Bounds on the spread of a π₁ hole in 2-chlorophenol

2-Chlorophenol, C₆H₅ClO, is the planar ring C(OH)–C(Cl)–CH–CH–CH–CH, numbered 1 to 6 in that order, with O7 on C1 and Cl8 on C2. The ring atoms lie on a circle in the yz plane, with z pointing from its centre to C1 and numbers increasing from +z towards +y, and outside bonds are radial (120° angles within substituents, O–H turned towards the next ring atom). It has C1–C2 = 1.41, C2–C3 = 1.40, C3–C4 = 1.40, C4–C5 = 1.40, C5–C6 = 1.40, C6–C1 = 1.40, C1–O7 = 1.34, C2–Cl8 = 1.75, O–H = 0.97 and C–H = 1.09 Å. Ĥ is the Coulomb Hamiltonian of 10 π electrons (56 more are frozen) in 8 orbitals: π₁² π₂² π₃² π₄² π₅² of Hartree–Fock (RHF) in cc-pVDZ, and the 3 virtual π combinations closest to the STO-3G space. Its rounded integrals define a finite-basis problem, not the continuum one. Energies are in eV, with totals counted from E(RHF) = −764.503 Eh. The Fock levels are π₁ −16.49 (53% on O7), π₂ −14.10 (42% on Cl8), π₃ −12.78 (39% on Cl8), π₄ −9.36 (29% on C6), π₅ −8.67 (29% on C4), π₆ 5.87 (30% on C5), π₇ 6.34 (34% on C1) and π₈ 12.15. Percentages are uncertified weights of orbitals on atoms and, below, of vectors in excitations i → a of the RHF determinant (only the largest are listed).

ψ is the lowest of 1176 ¹A′ states (in Cs). An electron is suddenly removed from π₁. Bound the probability F(t) that the ion is left less than t above ψ, from k Lanczos steps on the normalized hole state. Their diagonal and off-diagonal elements a_k and b_k are fixed by its first 2k energy moments (ψ comes from an untimed, verified diagonalization). Bounds are rounded outwards. Widths are taken from the printed bounds; other table entries, intermediate steps and diagnostics use unrounded values.

The π₁ spin orbital has occupation 0.9948, and its hole spreads over 2352 ²A″ states with mean a₁ = 16.520, against Koopmans' 16.49. The variance, b₁² = 3.647², is 34% π₁ π₅ → π₇, 7.8% π₁ π₄ → π₆ and 7.3% π₂ π₅ → π₇. By Cantelli, F(13) ≤ 3.647²/(3.647² + 3.520²) ≈ 0.518 and F(25) ≥ 8.480²/(3.647² + 8.480²) ≈ 0.843.

With a₂ = 29.699 and b₂ = 8.375, the orthonormal polynomials at t = 19 are p₁ = 2.480/3.647 = 0.6800 and p₂ = (−10.699×0.6800 − 3.647)/8.375 = −1.3042. So a line at 19 can hold at most 1/(1 + 0.6800² + 1.3042²) ≈ 0.317. It does so when the Lanczos matrix is extended to 3×3 with the diagonal element 19 − 8.375×0.6800/(−1.3042) ≈ 23.4, which gives the rounded weights 0.6601 at 14.6, 0.3161 at 19 and 0.0238 at 36. By the Chebyshev–Markov–Stieltjes inequalities, its weight below t, without and with that line, encloses the true one: F(19) is in [0.659, 0.977]. No gap is needed.

The chain goes on with (a, b) = (34.0, 9.3), (34.9, 16.4), …, and 32 steps take 180 ms. The table bounds F(t), and its last row the most that any cell of a fine partition of the energy axis can hold:
t | k = 1 | k = 2 | k = 4 | k = 8 | k = 16 | k = 32
13 | [0, 0.518] | [0, 0.242] | [0, 0.061] | [0, 0.041] | [0, 0.008] | [0.001, 0.003]
15 | [0, 0.853] | [0, 0.794] | [0, 0.755] | [0, 0.724] | [0, 0.696] | [0.002, 0.622]
16 | [0, 0.981] | [0.018, 0.961] | [0.270, 0.908] | [0.371, 0.891] | [0.574, 0.846] | [0.712, 0.793]
17 | [0.016, 1] | [0.265, 0.970] | [0.600, 0.921] | [0.668, 0.905] | [0.725, 0.879] | [0.759, 0.832]
18 | [0.141, 1] | [0.512, 0.974] | [0.720, 0.932] | [0.761, 0.917] | [0.779, 0.908] | [0.801, 0.899]
19 | [0.316, 1] | [0.659, 0.977] | [0.774, 0.945] | [0.804, 0.930] | [0.826, 0.921] | [0.871, 0.906]
21 | [0.601, 1] | [0.797, 0.982] | [0.827, 0.969] | [0.851, 0.953] | [0.885, 0.933] | [0.897, 0.924]
25 | [0.843, 1] | [0.887, 0.994] | [0.899, 0.990] | [0.914, 0.984] | [0.921, 0.978] | [0.931, 0.970]
any one line | ≤ 1 | ≤ 0.96 | ≤ 0.89 | ≤ 0.85 | ≤ 0.79 | ≤ 0.75

Diagonalization (uncertified) finds the main lines 0.16 at 14.80 (32% π₄ π₅ → π₆), 0.55 at 15.15 (51% π₁ hole), 0.055 at 15.36 (32% π₄ π₅ → π₇) and 0.10 at 17.73 (28% π₄ π₅ → π₆). The widest interval left, at t = 15, is 0.15 eV from the line at 15.15. By k = 32, at least 25% of the π₁ hole is provably outside its strongest line.

For each hole, the same bounds on F at a window's two ends bound the weight in it:
hole | occupation | a₁ | b₁ | k | heaviest Ritz line | window | weight in it
π₁ | 0.995 | 16.52 | 3.65 | 32 | 0.550 at 15.22 | 13 to 17 | [0.756, 0.830]
π₂ | 0.994 | 14.20 | 3.03 | 32 | 0.831 at 13.37 | 11 to 15 | [0.873, 0.884]
π₃ | 0.989 | 13.01 | 2.69 | 32 | 0.761 at 11.92 | 10 to 14 | [0.844, 0.861]
π₄ | 0.964 | 10.04 | 2.97 | 32 | 0.938 at 9.33 | 7 to 11 | [0.938, 0.939]
π₅ | 0.965 | 9.31 | 3.14 | 32 | 0.949 at 8.64 | 7 to 11 | [0.948, 0.949]